Extinction rate of a population with double branching, pair reproduction and triplet annihilation

Each site of an infinite chain is empty (0) or holds a particle (1). Strings of adjacent sites change as follows:
1 → 0 at rate 1
010 → 111 at rate 1
110 → 111 and 011 → 111 at rate 0.75 each
111 → 000 at rate 0.5
Bound the gap α above the empty state: the supremum of the rates at which the mean particle number decays exponentially from every finite start.

Bounds are rounded outwards (lower ones down, upper ones up). The percentage width comes from the printed bounds.

Let [w] count the occurrences of a pattern w, with * for any site, and let a prime denote the expected rate of change. Empty sites can be eliminated, as in [10] = [1] − [11]. Then
[1]′ = [1] − 2.5[11] − [111]
[11]′ = 2[1] − 4.5[11] + 2[1*1] − 2.5[111] − 0.25[1*11] − 0.25[11*1] − 0.5[1111]
[1*1]′ = [1] − 0.5[11] − 2[1*1] − [111] + 2[1**1] − [1*11] − [11*1] − [1111] − 0.25[1**11] − 0.25[1*111] − 0.25[11**1] − 0.25[111*1]
[111]′ = [1] − 0.5[11] + 2[1*1] − 6[111] + 0.75[1*11] + 0.75[11*1] − 2.5[1111] − 0.5[11*11] − 0.5[11111]

Lower bounds. These equations need not close. It is enough to find a combination F, at least a multiple of the particle number, with F′ ≤ −γF in every finite configuration; then α ≥ γ.
- F = [1] has F′ = [1] − 2.5[11] − [111]. On the configurations 1, 11, 101, 111, 1001, 1011, 1101, 1111, −F′/F is −1.00, 0.25, −1.00, 1.00, −1.00, −0.17, −0.17, 1.38. In general −F′ + F = 2.5[11] + [111] ≥ 0, which does not show decay.
- F = 5[1] − 3[11] = 2[1] + 3[01] has F′ = −[1] + [11] − 6[1*1] + 2.5[111] + 0.75[1*11] + 0.75[11*1] + 1.5[1111]. On the configurations 1, 11, 101, 111, 1001, 1011, 1101, 1111, −F′/F is 0.20, 0.14, 0.80, 0.50, 0.20, 0.60, 0.60, 0.45. In general −F′ − 0.14F = 0.01[1] + 0.29[010] + 4.5[101] + 0.21[111] + 0.75[0101] + 3[0111] + 0.75[1010] ≥ 0, so α ≥ 0.14.
- F = 50[1] − 29[11] − 17[1*1] + 13[111] = 17[1] + 16[01] + 17[001] + 4[011] has F′ = −12[1] + 7.5[11] + 2[1*1] − 38.5[111] − 34[1**1] + 34[1*11] + 34[11*1] − [1111] + 4.25[1**11] + 4.25[1*111] + 4.25[11**1] − 6.5[11*11] + 4.25[111*1] − 6.5[11111]. On the configurations 1, 11, 101, 111, 1001, 1011, 1101, 1111, −F′/F is 0.24, 0.23, 0.27, 0.65, 0.58, 0.25, 0.25, 0.62. In general −F′ − 0.23F = 0.04[1] + 0.46[010] + 0.05[111] + 20[0111] + 25.59[1001] + 1.91[1010] + 0.09[00011] + 8.5[00111] + 4.25[01001] + 2[01011] + 4[01111] + 4.16[10010] + 8.5[11100] ≥ 0, so α ≥ 0.23.

Upper bounds. Ending the process once its particles span more than 3 sites only speeds the decay. The shapes 1, 11, 101, 111 then have the generator G = [[−2,0,0,1], [2,−3.5,0,1.5], [2,0,−4,0], [0,2,1,−5]]. The vector f = (26, 36, 18, 23) has −Gf = (29, 39.5, 20, 25) ≤ 1.12f, so α ≤ 1.12. Widths 2, 4, 6, 9, 12 with f optimized give 2.00, 0.749, 0.522, 0.443, 0.4254 (the last in 4 s).

An F with F′ ≥ −γF likewise gives α ≤ γ. Linear programs over the patterns up to each length, verified in integers, give:
length | α ≥ | α ≤ | seconds
1 | fails (≈ −1.0) | 2.50 | 0.2
2 | 0.149 | 1.00 | 0.2
3 | 0.235 | 0.765 | 0.2
4 | 0.390 | 0.591 | 0.2
5 | 0.410 | 0.507 | 0.3
6 | 0.4178 | 0.465 | 0.7
8 | 0.4198 | 0.435 | 12

So 0.4198 ≤ α ≤ 0.4254, a width of 1.3% of the upper bound. Of the lengths tried, 2 is the first to prove exponential extinction.